Bosons with density-assisted hopping on the anisotropic triangular lattice at filling 1

Each site of the infinite anisotropic triangular lattice (parallel chains, joined by zigzag bonds) holds any number of bosons, n = b†b. A site has 2 chain bonds and 4 zigzag bonds.
H = −Σ_chain K_ij − 2 Σ_zigzag K_ij + Σ u_i, with K_ij = b_i†b_j + b_i†(n_i + n_j)b_j + h.c. and u = 50n(n − 1).
Bound e, the lowest energy per site at mean density ⟨n⟩ = 1.

Bounds and percentage ranges are rounded outwards (lower ends down, upper ends up). Gaps and other percentages come from the printed numbers.

Anderson's bound writes H as a sum of overlapping cluster Hamiltonians h, each at least its lowest level. Single bonds need no chemical potential here. Each h conserves N = Σ n, so small N can be diagonalized (levels at or near the minimum are rounded down, to certified floors). For the tail of large N, h is bounded by a sum of one-site floors, since K_ij ≤ κ_i + κ_j with κ = 2n².
A chain bond has h = −K₁₂ + 0.1(u₁ + u₂). On |1, 1⟩, |2, 0⟩ (symmetrized) it is [0, −4; −4, 10]. For N = 0…2 the lowest levels are 0, −1, −1.4032. For whole n the floor is 3n² − 5n ≥ 3n − 5 on each end, so h ≥ 3N − 10, which is at least −1 from N = 3 on.
A zigzag bond has 2 times the h of a chain bond.
So e ≥ −1.4032 + 2 × (−2.8064) ≥ −7.016.

For the star of bonds around a site, let h be 0.63u − 18.04n at the centre, plus the mean of 0.06u + 0.21n − K over its 2 chain neighbours, plus the mean of 0.31u − 4.32n − 4K over its 4 zigzag neighbours. For N = 0…10 the lowest levels are 0, −18.299, −20.499, −22.39, −23.915, −24.951, −25.2516, −25.252, −24.087, −22.323, −20.036, and none is below −17.214 from there to N = 19. For whole n the floor is 21.5n² − 49.54n ≥ 3n − 31.04 on the centre, 0.5n² − 1.395n ≥ 3n − 9.58 on each of 2 tips and 1.875n² − 4.955n ≥ 3n − 8.41 on each of 4 tips, so h ≥ 3N − 83.84, which is at least −23.84 from N = 20 on. The stars add up to H with u replaced by u − 22.15n, so e ≥ 22.15 − 25.252 ≥ −3.102.

Trial states bound e from above. The best Gutzwiller product of one-site states that was found has probabilities P(0), P(1), … ≈ 0.075, 0.851, 0.072, 0.002, <0.001, … with |⟨b⟩| = 0.62. From its unrounded amplitudes, on-site energy 7.722 and hopping −8.7328 give e ≤ −1.010. Products of clusters of 2 sites, holding 1/4 of the zigzag bonds, give −1.155. Those of 3 sites, holding 1/3 of the chain bonds and 1/3 of the zigzag bonds, give −1.249. Those of 4 sites, holding 1/4 of the chain bonds and 1/2 of the zigzag bonds, give −1.364. A pair gas starts from n = 1 everywhere, with energy 0. Exciting a bond to (|2, 0⟩ + |0, 2⟩)/√2 costs Δ = 100, with matrix element τ = 4 and 8 on chain and zigzag bonds. Let ψ be the square root of a distribution that excites disjoint bonds with weight y² each, y = 0.038 and 0.076. As ψ ≥ 0 and no off-diagonal element of H is positive, other hops can be dropped, and a bond that is excited with probability w adds at most w(Δ − 2τ/y). The monomer–dimer recursion gives w ≥ 0.001374 and 0.005523. With 1 and 2 bonds per site that adds at most −1.372, so e ≤ −1.372.

In the table, a cluster's bonds first have equal weights within a class, each with its share of its ends. Then each u, n and bond gets its own weight. The chemical potential is optimized for every entry. Sectors up to the listed N are certified one by one, on symmetric states, which hold the lowest level by Perron–Frobenius. A star's rim is the bonds among its tips. An asterisk means that the tail's floor is reached, so a higher N could do better. Gaps from the reweighted bounds to −1.372 are relative to T = 2.61, the size of the retained hopping energy in the pair gas.
clusters | sites | N ≤ | states in the largest sector | e ≥ (equal) | e ≥ (reweighted) | gap | seconds
bonds | 2, 2 | 24 | 13 | −7.016 | −7.016 | 216% | 0.2
triangles | 3 | 6 | 16 | −5.271 | −5.235 | 148% | 0.1
two triangles on one bond | 4, 4 | 8 | 85 | −4.466 | −4.367* | 115% | 0.9
stars | 7 | 19 | 8351 | −3.305 | −3.102 | 66% | 6
stars with their rims | 7 | 19 | 45045 | −3.472 | −3.096 | 66% | 39

Once averaged over the lattice's symmetries, a state has the same ⟨n⟩, ⟨u⟩ and ⟨K⟩ throughout each class, and reweighting exploits that. The optimum of the equally weighted stars with their rims has these uncertified averages:
part | averages | its best share of the class's u or K
α: 1 site of degree 6 | ⟨n⟩ = 1.00, ⟨u⟩ = 6.19 | 0.61
β: 2 sites of degree 3 | ⟨n⟩ = 1.00, ⟨u⟩ = 5.27 | 0.08
γ: 4 sites of degree 3 | ⟨n⟩ = 1.00, ⟨u⟩ = 5.07 | 0.31
2 chain bonds α–β | ⟨K⟩ = 1.61 | 1.00
4 zigzag bonds α–γ | ⟨K⟩ = 1.76 | 0.96
4 zigzag bonds β–γ | ⟨K⟩ = 1.88 | 0.04
2 chain bonds γ–γ | ⟨K⟩ = 1.57 | <0.01
After reweighting, ⟨u⟩ = 5.89 on sites, ⟨K⟩ = 1.66 to 1.75 on chain bonds and ⟨K⟩ = 1.83 on zigzag bonds. Leaving the weights of n, of u or of the bonds unoptimized gives −3.357, −3.462 or −3.449. With all weights free, also making equivalent sites agree on every P(n) up to n = 4 adds nothing visible. At the reweighted optimum (−3.096) the 7-site cluster has N = 7. Thus −3.096 ≤ e ≤ −1.372, and the Gutzwiller bound is too high by 13% to 80% of T.

With the hopping scaled by s, using reweighted two triangles on one bond:
s | e ≥ | Gutzwiller e ≤ | its largest |⟨b⟩|
1/4 | −0.199 | 0.000 | 0
1/2 | −0.888 (limited by the tail) | 0.000 | 0
3/4 | −2.228 (limited by the tail) | 0.000 | 0
5/4 | −7.343 | −3.984 | 0.79
As e is concave in s, the true hopping energy at s = 1 is at least (−7.343 + 1.372)/0.25 = −23.884 and at most (−1.372 + 0.199)/0.75 = −1.564.